Bose–Hubbard model on the face-centred cubic lattice at fixed chemical potential: moment bootstrap

Each site of the infinite face-centred cubic lattice holds any number of bosons, n = b†b. A site has 12 neighbours.
H = −Σ_⟨ij⟩ (b_i†b_j + h.c.) + 50 Σ n_i(n_i − 1) − 39 Σ n_i.
Bound e, the lowest energy per site over all particle numbers.

Bounds and proved ranges are rounded outwards (lower ends down, upper ends up). Gaps come from the rounded bounds.

For a first lower bound, dropping (b_i − b_j)†(b_i − b_j) ≥ 0 from every bond leaves 50n(n − 1) − 51n on each site. For n = 0, 1, 2, … this convex function starts 0, −51, −2, 147, so e ≥ −51.

Trial states give the upper bounds −39 from mean-field theory, which has n = 1; −39.063 from a product of clusters of 4 sites. A pair gas starts from n = 1 everywhere, with energy −39. Exciting a bond to the normalized first-order correction to its two sites costs Δ = 100, with matrix element τ = 2. Let ψ be the square root of a distribution that excites disjoint bonds with weight y² each, y = 0.02. As ψ ≥ 0 and no off-diagonal element of H is positive, other hops can be dropped, and a bond that is excited with probability w adds at most w(Δ − 2τ/y). The monomer–dimer recursion gives w ≥ 0.0003963. With 6 bonds per site that adds at most −0.237, so e ≤ −39.237.

The bootstrap works with the moments of a large periodic lattice's ground state, which stays a ground state when averaged over the space group, complex conjugation and the global phase. Let 1 be a neighbour of site 0, and average over the choices. Then
e = −39⟨n⟩ + 50⟨b†²b²⟩ − 12⟨b₀†b₁⟩.
Minimizing this under constraints that the ground state obeys gives a lower bound. For any operators O, the matrix ⟨O†O′⟩ is positive (positivity), and ⟨[H, O]⟩ = 0 (stationarity). As no O can lower the energy, the matrix G(O, O′) = ½⟨O†[H, O′] + O′†[H, O]⟩ is positive too (stability). For example,
G(b, b) = 39⟨n⟩ − 100⟨b†²b²⟩ + 12⟨b₀†b₁⟩
G(b†, b†) = −39 + 161⟨n⟩ + 100⟨b†²b²⟩ − 12⟨b₀†b₁⟩
G(n, n) = 12⟨b₀†b₁⟩
G(b², b²) = −22⟨b†²b²⟩ − 200⟨b†³b³⟩ + 24⟨b₀†²b₀b₁⟩
G(b†b², b†b²) = −61⟨b†²b²⟩ − 261⟨b†³b³⟩ − 100⟨b†⁴b⁴⟩ + 24⟨b₀†²b₀b₁⟩ + 12⟨b₀†³b₀²b₁⟩
G(b†², b†²) = 44 + 1288⟨n⟩ + 1222⟨b†²b²⟩ + 200⟨b†³b³⟩ − 48⟨b₀†b₁⟩ − 24⟨b₀†²b₀b₁⟩
G(b, b†b²) = −61⟨b†²b²⟩ − 100⟨b†³b³⟩ + 12⟨b₀†²b₀b₁⟩

The first rung is positivity for the operators 1, b₀², b₀³, and b, b† and n on site 0 and its 12 neighbours. Later rungs add stationarity and stability, which grow with the moments in use, and these groups of operators with their adjoints (not counting any that the first rung has):
hops (24 operators): b_i†b_j, n_j on bonds at site 0
cubics (122 operators): b_i, n_i b_i, n_i b_j, b_i†b_j² on the hops' bonds
pairs (49 operators): b_i², b_i b_j there
quartics (73 operators): b_i†²b_i², b_i†²b_i b_j, n_i n_j there
integers: ⟨O†(n₀ − m)(n₀ − m − 1)O′⟩ is positive, for m = 0…3 and O of degree 2 or less
Each dual certificate is checked in interval arithmetic. Its residual is controlled by a priori bounds ⟨b†ᵏbᵏ⟩ ≤ 1.6, 0.78, 0.16, 0.063, … for k = 1, 2, …, which follow from G(bᵏ, bᵏ) ≥ 0.

Each row keeps the earlier constraints. Where there was a choice, the first column shows the gap that each candidate would leave, and the best was taken. Gaps to −39.237 are relative to the size of the best trial state's retained hopping energy, which is 0.476.
gap if added | added | moments | largest matrix | e ≥ | gap | seconds (other candidates excluded)
– | first rung | 11 | 14 | −51.006 | 2472% | 0.03
– | stationarity and stability | 19 | 14 | −51.006 | 2472% | 0.04
hops 254%, cubics 91%, pairs 2410%, quartics 1360%, integers 2472%* | cubics | 88 | 74 | −39.670 | 91% | 0.4
hops 46%, pairs 88%, quartics 47%, integers 34% | integers | 154 | 74 | −39.399 | 34% | 0.5
hops 34%*, pairs 34%*, quartics 34% | quartics | 203 | 87 | −39.399 | 34% | 1
hops 31%, pairs 33% | hops | 913 | 111 | −39.386 | 31% | 20
– | pairs | 913 | 111 | −39.385 | 31% | 21
The last rung has 40 stationarity equations. Its gap is 177% without stability, 39% without cubics, 34%* without quartics, 33% without hops, 32% without integers and still 31% without pairs or without stationarity. An asterisk means that the solver stalled short of the optimum, and the entry is the best that was certified with those constraints or some of them.

Some optimal moments of the first and last rungs follow. They are uncertified, and quantities at an optimum use their unrounded values. Extremizing a moment on the last rung, with the energy held below the best trial state's, proves a range for it. A dash marks a first-rung moment that isn't in e, or a range that wasn't calculated.
moment | first rung | last rung | proved range
⟨n⟩ | 1.0100 | 0.9995 | 0.9922 to 1.0019
⟨b†²b²⟩ | 0.010 | 0.012 | 0.004 to 0.016
⟨b₀†b₁⟩ | 1.010 | 0.085 | 0.039 to 0.103
⟨n₀n₁⟩ | – | 0.998 | –
⟨b†³b³⟩ | – | 0.00004 | –
At the last optimum, G(b, b†b²)² ≤ G(b, b) G(b†b², b†b²) reads 0.218² ≤ 38.8 × 0.317. The bounds leave open whether the density is exactly 1. In all, −39.385 ≤ e ≤ −39.237. Fitted to the last rung's moments, the operator A ≈ b₀ − 12.1n₀b₀ + 1.54 Σ_j b_j − 0.22n₀ Σ_j b_j − 4.29 Σ_j n_j b_j has ⟨A†A⟩ = 0.0016 before rounding, against 1.0 for its first term alone, so its square is a nearly tight constraint.

With stationarity, stability, cubics, integers and quartics added, at other chemical potentials:
coefficient of Σ n | e ≥ | trial state's e | ⟨n⟩
11 | −0.079 | −0.026 | 0.02 to 0.13
−14 | −14.52 | −14.23 | 0.82 to 1.01
−64 | −64.40 | −64.23 | 0.996 to 1.015
−89 | −93.43 | −91.81 | 1.15 to 1.56